Spectral gap of a quantum graph with twelve vertices and 18 wires

The wires are AC, BC, EF, GI of length 1; DE, DL, EG, GH, HJ, IJ, JK of length 2; AB, AK, BD, CK, EJ, FH, FI of length 4. The Hamiltonian is −d²/dx², with ψ continuous and outgoing slopes that add up to zero at each vertex, so λ₁ = 0. Bound the gap λ₂. Does deleting a wire raise it or lower it?

Bounds are rounded outwards (lower ones down, upper ones up). Percentages and ratios come from the printed bounds.

Cutting DL disconnects the graph, so rearrangement compares it only with an interval of the same length 46 (Nicaise): λ₂ ≥ π²/2116 ≥ 0.00466.

From above, take ψ linear on each wire, with A = 11, B = 10, C = 11, D = 0, E = −6, F = −7, G = −7, H = −7, I = −7, J = −4, K = 5, L = 0.

wire | ℓ | ∫ψ′² | ∫ψ | ∫ψ²
AB | 4 | 1/4 | 42 | 1324/3
AC | 1 | 0 | 11 | 121
AK | 4 | 9 | 32 | 268
BC | 1 | 1 | 21/2 | 331/3
BD | 4 | 25 | 20 | 400/3
CK | 4 | 9 | 32 | 268
DE | 2 | 18 | −6 | 24
DL | 2 | 0 | 0 | 0
EF | 1 | 1 | −13/2 | 127/3
EG | 2 | 1/2 | −13 | 254/3
EJ | 4 | 1 | −20 | 304/3
FH | 4 | 0 | −28 | 196
FI | 4 | 0 | −28 | 196
GH | 2 | 0 | −14 | 98
GI | 1 | 0 | −7 | 49
HJ | 2 | 9/2 | −11 | 62
IJ | 2 | 9/2 | −11 | 62
JK | 2 | 81/2 | 1 | 14
all | 46 | 457/4 | 4 | 6814/3

With its mean removed, λ₂ ≤ (457/4)/(6814/3 − 4²/46) = 31533/626792 ≤ 0.05031.

On all such functions, ∫ψ′² − 0.048∫ψ² has the diagonal (1.356, 1.356, 2.154, 1.122, 2.106, 1.356, 1.92, 1.122, 1.638, 1.59, 0.84, 0.468) and the off-diagonals −1.008 for ℓ = 1, −0.516 for ℓ = 2 and −0.282 for ℓ = 4. Of its pivots 1.36, 1.30, 0.262, 0.793, 1.77, 0.782, 1.66, 0.787, 0.446, −1.63, 0.179, 0.254, one is negative, so these functions' gap exceeds 0.048. The rest of a general ψ vanishes at the vertices, adds its energy without a cross term, and costs at least π²/16. By Cauchy–Schwarz, 1/λ₂ ≤ 1/0.048 + 16/π², so λ₂ ≥ 0.04453. Dividing the wires into equal elements, the same two arguments give:

length | nodes | lower | upper | width/upper | time
1 | 40 | 0.04745 | 0.04769 | 0.50% | 3 ms
1/2 | 86 | 0.047487 | 0.047545 | 0.12% | 6 ms
1/4 | 178 | 0.047494 | 0.047510 | 0.034% | 20 ms
1/8 | 362 | 0.0474966 | 0.0475003 | 0.0078% | 0.1 s

On a wire of length ℓ, a solution of energy k² is fixed by its end values, which allows an exact count. The number of levels below k² is Σ⌊kℓ/π⌋ plus the number of negative Gaussian pivots of the vertex matrix with diagonal Σ cot kℓ and off-diagonals −1/sin kℓ.

Here every kℓ is below π, so only the pivots count.

k | pivots, A to L | count
0.21793 | 6.20, 5.92, 1.12, 3.49, 8.04, 3.54, 7.59, 3.57, 1.91, −9.00, 0.0099, 0.229 | 1
0.21794 | 6.20, 5.92, 1.12, 3.49, 8.04, 3.54, 7.59, 3.57, 1.91, −9.00, 0.0076, −0.045 | 2

The count alone gives 0.0474934 ≤ λ₂ ≤ 0.0474979, and its lower bound is 10 times the first one. The elements' best lower bound is sharper, so in all 0.0474966 ≤ λ₂ ≤ 0.0474979.

Deleting a wire removes both a connection and some length. The same count is repeated for each wire that lies on a loop.

deleted | trial ψ at its vertices | new λ₂ ≥ | new λ₂ ≤ | change of midpoint
BD | 10, 0 | 0.027111 | 0.027112 | −43%
JK | −4, 5 | 0.015023 | 0.015024 | −68%
AK | 11, 5 | 0.045310 | 0.045311 | −4.6%
CK | 11, 5 | 0.046006 | 0.046007 | −3.1%
DE | 0, −6 | 0.020402 | 0.020403 | −57%
HJ | −7, −4 | 0.044324 | 0.044325 | −6.7%
IJ | −7, −4 | 0.044672 | 0.044673 | −5.9%
EJ | −6, −4 | 0.049139 | 0.049141 | +3.5%
AB | 11, 10 | 0.059123 | 0.059124 | +24%
BC | 10, 11 | 0.048972 | 0.048973 | +3.1%
EF | −6, −7 | 0.043679 | 0.043680 | −8.0%
EG | −6, −7 | 0.048516 | 0.048517 | +2.1%
AC | 11, 11 | 0.049418 | 0.049419 | +4.0%
FH | −7, −7 | 0.052321 | 0.052323 | +10%
FI | −7, −7 | 0.052292 | 0.052293 | +10%
GH | −7, −7 | 0.049529 | 0.049530 | +4.3%
GI | −7, −7 | 0.048404 | 0.048405 | +1.9%

Among these, the largest rise is 24%, for AB, and the largest fall is 68%, for JK.